Quantum bond vibrations in a C₁₈H₁₂ skeleton with one four-membered ring, two six-membered rings and one eight-membered ring

In a Su–Schrieffer–Heeger model without Coulomb terms, 18 π electrons in all, each of spin ½, move on 18 carbon atoms, bonded along 1–2–3–4–1, 2–10–11–12–13–14–9–10, 3–5–6–7–8–9, 7–18–17–16–15–8. The one-electron matrix h has −t on each of the 21 bonds, and each t is the coordinate of its own untruncated oscillator, with the potential (t − 1)²/κ and the quantum ω. In units of an unstrained bond's hopping, κ = 1 and ω = 0.05. Enclose the ground energy E, counted from the free oscillators' zero-point energy.

Bounds are rounded outwards (lower ones down, upper ones up), and both terms of a bond's energy are rounded so as to lower it. The tables' gaps come from the printed numbers.

At t = 1, det(x + h) = x¹⁸ − 21x¹⁶ + 178x¹⁴ − 790x¹² + 1997x¹⁰ − 2936x⁸ + 2446x⁶ − 1054x⁴ + 181x² − 1. The occupied Hückel levels are −2.494, −2.162, −1.966, −1.435, −1.317, −1.093, −0.878, −0.688, −0.076, which give −24.218. A Lewis structure that doubles 1–4, 2–3, 5–6, 7–18, 8–15, 9–14, 10–11, 12–13, 16–17, at t = 2, gives E ≤ −9·3 = −27.

At any geometry the electrons' energy is at least −tr|X|, with X = h − μ, and tr|X| ≤ tr(A + XA⁻¹X)/2 for every matrix A > 0. That is quadratic in the t's, so H lies above a set of softened harmonic oscillators. For μ = 0 and a diagonal A, each atom adds −A/2. A bond gains −ct², with c the mean of 1/A on its two atoms, and its ground energy is −c/(1 − κc) + (ω/2)(√(1 − κc) − 1).
A = 2.5, as in McClelland's bound, gives E ≥ −18·1.25 − 21(0.6667 + 0.0057) = −36.6204. Better, take A = 2.4 on the twelve atoms with two bonds and 2.8 on the six atoms with three bonds:
eight bonds of type 2–2: c = 5/12, 1 − κc = 7/12, energy −0.7143 − 0.006
eight bonds of type 2–3: c = 65/168, 1 − κc = 103/168, energy −0.6311 − 0.0055
five bonds of type 3–3: c = 5/14, 1 − κc = 9/14, energy −0.5556 − 0.005
So E ≥ −(12·2.4 + 6·2.8)/2 − 8·0.7203 − 8·0.6366 − 5·0.5606 = −36.4582.

From above, relaxing the bonds to t = 1 + κp, with p the bond order, moves the levels to −3.82, −3.34, −3.16, −2.37, −2.10, −1.81, −1.50, −1.08, −0.63, at an elastic cost of 7.799. From the unrounded levels, that determinant gives E ≤ −31.806, and mixing in states with one phonon and one electron–hole pair gives E ≤ −31.850 (30 ms). The unrounded levels' HOMO–LUMO gap goes from 0.151 to 1.252. The tables give upper minus lower bound relative to the upper bound's gain over Hückel, here 7.632. The choice A = |X|, with μ at the Fermi level, makes the inequality exact at one geometry. At the relaxed one its diagonal is 1.92, 2.22, 2.26, 1.87, 2.15, 2.07, 2.45, 2.41, 2.40, 2.44, 2.15, 2.21, 2.19, 2.17, 2.17, 2.19, 2.20, 2.15. The first two rows are worked above, and the last bound is a separate certificate with a full matrix A.
A | E ≥ | gap
a number | −36.6204 | 63%
by number of bonds | −36.4582 | 60%
|X| with every t ≈ 1.57 | no bound: the oscillators are unstable | undefined
|X| at the relaxed geometry | no bound: the oscillators are unstable | undefined
optimized (0.3 s) | −32.136 | 3.7%

The optimized A leaves frequencies of 0.02 to 0.81 times ω. Against the determinant it loses 0.330, 40% of that in the potential's minimum and 60% in zero-point energy, while the phonon admixture gains 0.044. Uncertified:
bonds | Hückel p | relaxed t | mean t in the lower bound
1–2 | 0.73 | 1.89 | 1.54
1–4 | 0.40 | 1.20 | 1.57
2–3 | 0.09 | 0.96 | 1.29
2–10 | 0.56 | 1.41 | 1.45
3–4 | 0.70 | 1.87 | 1.51
3–5 | 0.65 | 1.46 | 1.52
5–6 | 0.64 | 1.82 | 1.76
6–7 | 0.55 | 1.41 | 1.42
7–8 | 0.50 | 1.58 | 1.56
7–18 | 0.56 | 1.60 | 1.60
8–9 | 0.48 | 1.37 | 1.36
8–15, 9–14 | 0.59 | 1.61 | 1.63
9–10 | 0.49 | 1.58 | 1.55
10–11 | 0.55 | 1.60 | 1.58
11–12 | 0.72 | 1.70 | 1.70
12–13 | 0.60 | 1.62 | 1.62
13–14 | 0.70 | 1.70 | 1.67
15–16 | 0.70 | 1.70 | 1.68
16–17 | 0.61 | 1.62 | 1.63
17–18 | 0.72 | 1.70 | 1.69

one change | range of relaxed t | E ≥, relaxed A | E ≥, optimized A | E ≤ | gap
ω = 0.03 | as above | unstable | −32.070 | −31.832 | 3.1%
ω = 0.3 | as above | unstable | −33.096 | −32.038 | 14%
ω = 0.5 | as above | unstable | −33.818 | −32.164 | 21%
ω = 1 | as above | unstable | −35.464 | −32.416 | 37%
κ = 0.1 | 1.01 to 1.07 | −25.008 | −25.007 | −24.967 | 5.3%
κ = 0.2 | 1.01 to 1.15 | −25.789 | −25.786 | −25.719 | 4.5%
κ = 0.3 | 1.01 to 1.23 | unstable | −26.564 | −26.473 | 4.0%
κ = 1.2 | 0.95 to 2.09 | unstable | −33.750 | −33.421 | 3.6%
κ = 1.5 | 0.94 to 2.40 | unstable | −36.189 | −35.802 | 3.3%